Grand potential of free fermions on a two-dimensional net with coordination 2, 5 and 6 at T = 1

The infinite net has sites A, B, C and D in each cell (r₁,r₂). The bonds are A–A(0,1), A–C, A–C(0,−1), A–D, A–D(0,−1), B–C, B–D(−1,0), C–C(0,1), D–D(0,1) and their translates, where a bare letter means cell 0. Spinless fermions hop with the one-particle matrix h, whose elements are −1 on every bond, with site energies 0 on A, B and 2 on C, D measured from the chemical potential. With Boltzmann's constant 1, bound W = 1/2 − T ln 2 − Ω, where Ω is the grand potential per site.

Bounds are rounded outwards (lower ones down, upper ones up), and the gaps between them come from the printed numbers.

Over h's eigenvalues ε, Ω = ⟨ε⟩/2 − T⟨ln 2cosh(ε/2T)⟩. So W is the mean of g(x) = ln cosh((1/2)√x) over the spectrum of x = h². As a sum of T ln(1 + x/ν²) over Matsubara frequencies ν, g has derivatives of alternating sign. The absolute entries of h map the site weights (2, 1, 2, 2) to (12, 4, 13, 13), at most 13/2 times as much, so x ≤ 169/4.

Summing the squares in a row of hᵏ gives the diagonal of h²ᵏ.
At A, h²: 6×1² = 6; h⁴: 6² + 6×2² + 6×1² = 66; h⁶: 6×11² + 2×6² + 4² + 4×3² + 4×2² + 10×1² = 876; h⁸: 66² + 4×35² + 2×30² + 2×16² + 6×12² + 4×4² + 12×3² + 2×2² + 14×1² = 12626.
At B, h²: 2×1² = 2; h⁴: 3×2² + 8×1² = 20; h⁶: 2×10² + 4² + 4×3² + 8×2² + 8×1² = 292; h⁸: 2×30² + 4×21² + 20² + 4×12² + 2×6² + 12×3² + 10×2² + 12×1² = 4772.
At C and D, h²: 2² + 5×1² = 9; h⁴: 9² + 2×3² + 4×2² + 7×1² = 122; h⁶: 26² + 2×19² + 2×11² + 10² + 4² + 8×3² + 6×2² + 10×1² = 1862; h⁸: 122² + 2×60² + 2×35² + 32² + 30² + 2×29² + 24² + 2×21² + 2×10² + 2×8² + 2×6² + 2×4² + 10×3² + 9×2² + 10×1² = 30166.

For k = 0, 1, …, the moments mₖ = ⟨xᵏ⟩ begin 1, 13/2, 165/2, 1223, 38865/2, 321784, 5482113, 95414560. The means of (169/4 − x)xᵏ begin 143/4, 1537/8, 18101/8, 128957/4, 3993913/8, 8113261.

A Gauss, Radau or Lobatto rule replaces the spectrum by a few weighted nodes with the same moments up to order K, fixing none, one or both ends of x's range as nodes. The others are the roots of a polynomial that is orthogonal under the weight which vanishes at those ends. The rule integrates a Hermite interpolant of g, whose remainder has one sign, so rules with a node at 0 give lower bounds and the others upper bounds.
K = 1: Lobatto gives (11/13) g(0) + (2/13) g(169/4), so W ≥ 0.393.
   Gauss gives g(13/2), so W ≤ 0.657.
K = 2: Radau gives (161/330) g(0) + (169/330) g(165/13), so W ≥ 0.571.
   Radau gives 0.9695 g(1537/286) + 0.03053 g(169/4) ≈ 0.543 + 0.078, so W ≤ 0.621.
K = 3: Lobatto gives 0.4600 g(0) + 0.535350 g(11.7768) + 0.004622 g(169/4) ≈ 0 + 0.5645 + 0.0118, so W ≥ 0.5763.
   Gauss, from the roots of 161x² − 2747x + 4573, gives 0.65245 g(1.8696) + 0.347552 g(15.1925) ≈ 0.14190 + 0.44341, so W ≤ 0.5854.
K = 4: Radau, from the roots of 4573x² − 101655x + 429809, gives 0.3404 g(0) + 0.4062 g(5.679) + 0.253360 g(16.5505) ≈ 0 + 0.2383 + 0.3440, so W ≥ 0.5823.
   Radau, from the roots of 2814517x² − 45942167x + 68767617, gives 0.6295 g(1.667) + 0.36975 g(14.656) + 0.0007428 g(169/4) ≈ 0.1230 + 0.4594 + 0.0019, so W ≤ 0.5843.
K = 5: Lobatto, from the roots of x² − 21.37842x + 83.96667, gives 0.3262 g(0) + 0.401052 g(5.18534) + 0.2726575 g(16.19308) + 0.0001241 g(169/4) ≈ 0 + 0.217800 + 0.364436 + 0.000317, so W ≥ 0.58255.
   Gauss, from the roots of 292648x³ − 8037851x² + 53652601x − 43527703, gives 0.509676 g(0.93882) + 0.302779 g(9.08132) + 0.187545 g(17.4458) ≈ 0.057609 + 0.260864 + 0.264531, so W ≤ 0.58301.

Gaps are relative to the last row's midpoint, W ≈ 0.583, and K = 9 is skipped.
K | W ≥ | W ≤ | gap/W
6 | 0.58284 | 0.58296 | 0.021%
7 | 0.582859 | 0.582887 | 0.0048%
8 | 0.5828782 | 0.5828842 | 0.0010%
10 | 0.58287985 | 0.58288019 | 5.8×10⁻⁵%
These rules and 20 exact moments took 0.2 s. The high-temperature series begins 13/16 − 55/128 + 1223/2880 − 44047/86016 ≈ 0.2954. Over a range of T, K = 8 gives:
T | W ≥ | W ≤
4 | 0.196796 | 0.196797
2 | 0.362799 | 0.362800
1 | 0.582878 | 0.582885
1/2 | 0.77965 | 0.78037
1/4 | 0.9075 | 0.9155

The derivatives of ½√x tanh(√x/2T) and of √x alternate too. At K = 10, the first gives the energy −0.4035223 ≤ ⟨H − μN⟩ ≤ −0.4035181 per site, hence for the entropy s = (⟨H − μN⟩ − Ω)/T, 0.3725047 ≤ s ≤ 0.3725093. The second gives −0.580 ≤ Ω ≤ −0.554 at T = 0.